Ground-state bootstrap of a double well coupled to three harmonic modes

On the whole of ℝ⁴, with ħ = 1, H = ½(p_x² + p_y² + p_z² + p_w²) + V and
  V = 0.5(x² − 1)² + (y − x)² + 2(z − y)² + 0.5(w − x)².
Bound the ground energy E₀ on both sides.

Bounds, including derived ones, are rounded outwards (lower ones down, upper ones up). Widths and growth factors come from the printed numbers, and keep two significant digits.

Expanded, V = 0.5x⁴ + 0.5x² − 2xy − xw + 3y² − 4yz + 2z² + 0.5w² + 0.5. The ground state is invariant under (x, y, z, w) → (−x, −y, −z, −w). The partial derivatives of V are
  V_x = 2x³ + x − 2y − w
  V_y = −2x + 6y − 4z
  V_z = −4y + 4z
  V_w = −x + w
Stationarity, ⟨[H, O]⟩ = 0, gives
  O = xp_x: ⟨p_x²⟩ = 2⟨x⁴⟩ + ⟨x²⟩ − 2⟨xy⟩ − ⟨xw⟩
  O = yp_y: ⟨p_y²⟩ = −2⟨xy⟩ + 6⟨y²⟩ − 4⟨yz⟩
  O = zp_z: ⟨p_z²⟩ = −4⟨yz⟩ + 4⟨z²⟩
  O = wp_w: ⟨p_w²⟩ = −⟨xw⟩ + ⟨w²⟩
  O = xp_y − yp_x: −2⟨x³y⟩ − 2⟨x²⟩ + 5⟨xy⟩ − 4⟨xz⟩ + 2⟨y²⟩ + ⟨yw⟩ = 0
  O = xp_z − zp_x: −2⟨x³z⟩ − 4⟨xy⟩ + 3⟨xz⟩ + 2⟨yz⟩ + ⟨zw⟩ = 0
So E₀ = ⟨ε⟩, with ε = 1.5x⁴ + x² − 4xy − 2xw + 6y² − 8yz + 4z² + w² + 0.5.

Every state has ⟨O†O⟩ ≥ 0, and the ground state also has ⟨O†[H, O]⟩ ≥ 0, as O cannot lower its energy. For O = ∂_x + W, with a polynomial W, these are ⟨P⟩ ≥ 0 and ⟨N⟩ ≥ 0, where
  P = xV_x + W² − W_x, N = ½V_xx − 2WV_x + 0.5|∇W|², and likewise in the other variables.

From below:
  O = ∂_x + 1.5x − 0.64y − 0.24z − 0.46w: P₁ = 2x⁴ + 3.25x² − 3.92xy − 0.72xz − 2.38xw + 0.4096y² + 0.3072yz + 0.5888yw + 0.0576z² + 0.2208zw + 0.2116w² − 1.5
  O = ∂_y − 0.64x + 2y − 1.1z − 0.15w: P₂ = 0.4096x² − 4.56xy + 1.408xz + 0.192xw + 10y² − 8.4yz − 0.6yw + 1.21z² + 0.33zw + 0.0225w² − 2
  O = ∂_z − 0.24x − 1.1y + 1.6z − 0.11w: P₃ = 0.0576x² + 0.528xy − 0.768xz + 0.0528xw + 1.21y² − 7.52yz + 0.242yw + 6.56z² − 0.352zw + 0.0121w² − 1.6
  O = ∂_w − 0.46x − 0.15y − 0.11z + 0.85w: P₄ = 0.2116x² + 0.138xy + 0.1012xz − 1.782xw + 0.0225y² + 0.033yz − 0.255yw + 0.0121z² − 0.187zw + 1.7225w² − 0.85
  ε − 0.5P₁ − 0.5P₂ − 0.5P₃ − 0.5P₄ = 0.5x⁴ − 0.9644x² − 0.093xy − 0.0106xz − 0.0414xw + 0.17895y² − 0.2101yz + 0.0121yw + 0.08015z² − 0.0059zw + 0.01565w² + 3.475
This equals 2.9 + Σ vᵀGv, where the positive pivots of G's Gaussian elimination show that it is a sum of squares:
  v = (x², 1), G = [0.5, −0.5287; −0.5287, 0.575], pivots ≈ 0.50, 0.016
  v = (w, z, y, x), G = [0.01565, −0.00295, 0.00605, −0.0207; −0.00295, 0.08015, −0.10505, −0.0053; 0.00605, −0.10505, 0.17895, −0.0465; −0.0207, −0.0053, −0.0465, 0.093], pivots ≈ 0.016, 0.080, 0.041, 0.0023
Hence E₀ ≥ 2.9.

Give weight 1 to x and weight 2 to y, z, w and each momentum. Both conditions, for all O up to a total weight, and stationarity, for products of two such O, form a semidefinite program in the moments. Its least and greatest ⟨H⟩ bound E₀, and its duals are checked exactly. The width between the bounds is relative to the zero-point energy, E₀ − min V ≈ 3.39.

constraints | free moments | lower | upper | width | seconds
⟨V⟩ with position moments only | 11 | 0 | none | — | 0.01
weight 2, without ⟨O†[H, O]⟩ ≥ 0 | 8 | 3.00 | none | — | 0.02
weight 2 (10 operators) | 8 | 3.00 | 3.50 | 0.15 | 0.03
weight 3 (18 operators) | 24 | 3.367 | 3.482 | 0.034 | 0.06
weight 4 (54 operators) | 62 | 3.390020 | 3.39022 | 5.9×10⁻⁵ | 1
weight 5 (90 operators) | 172 | 3.3900761 | 3.39007744 | 4.0×10⁻⁷ | 10

Trial states give E₀ ≤ 3.90 (Hartree product) and E₀ ≤ 3.3900778 (15 oscillator states a variable). The bootstrap's upper bound passes the first at weight 2.

With constraints left out at weight 4, each bound's distance from the opposite end of the best interval, [3.3900761, 3.39007744], grows by the factor in brackets:

restriction | lower | upper
no product of two momenta | 3.3885 (×27) | 3.418 (×190)
no O of weight 4 acts on x | 3.372 (×310) | 3.454 (×440)
no O of weight 4 acts on y | 3.38933 (×13) | 3.3958 (×40)
no O of weight 4 acts on z | 3.38922 (×15) | 3.3953 (×36)
no O of weight 4 acts on w | 3.38961 (×8.1) | 3.3922 (×15)

The same constraints bound other means. The further columns are uncertified.

mean of | certified at weight 4 | a loose optimum at weight 2, without ⟨O†[H, O]⟩ ≥ 0 | Hartree product state
x² | [0.53630, 0.53687] | 1.04 | 0.54
y² | [0.58765, 0.58827] | 1.05 | 0.48
z² | [0.65692, 0.65754] | 1.11 | 0.53
w² | [0.77815, 0.77877] | 1.24 | 0.78
xy | [0.33717, 0.33778] | 0.82 | 0.28
zw | [0.26979, 0.27041] | 0.73 | 0.28
yw | [0.28023, 0.28085] | 0.74 | 0.28
x⁴ | [0.68708, 0.68795] | 1.08 | 0.65
p_x² | [0.90653, 0.90701] | 0.77 | 1.00

The covariance of x and y is in [0.33717, 0.33778], so they are correlated. The variance of w is at least 0.778, so the dipole sum rule makes its polarizability at least 4 × 0.778² ≥ 2.421. The harmonic approximation min V + ½Σω, with min V ≈ 0 and ω ≈ 0.72, 0.98, 2.55, 3.17, gives 3.71, which is provably too high.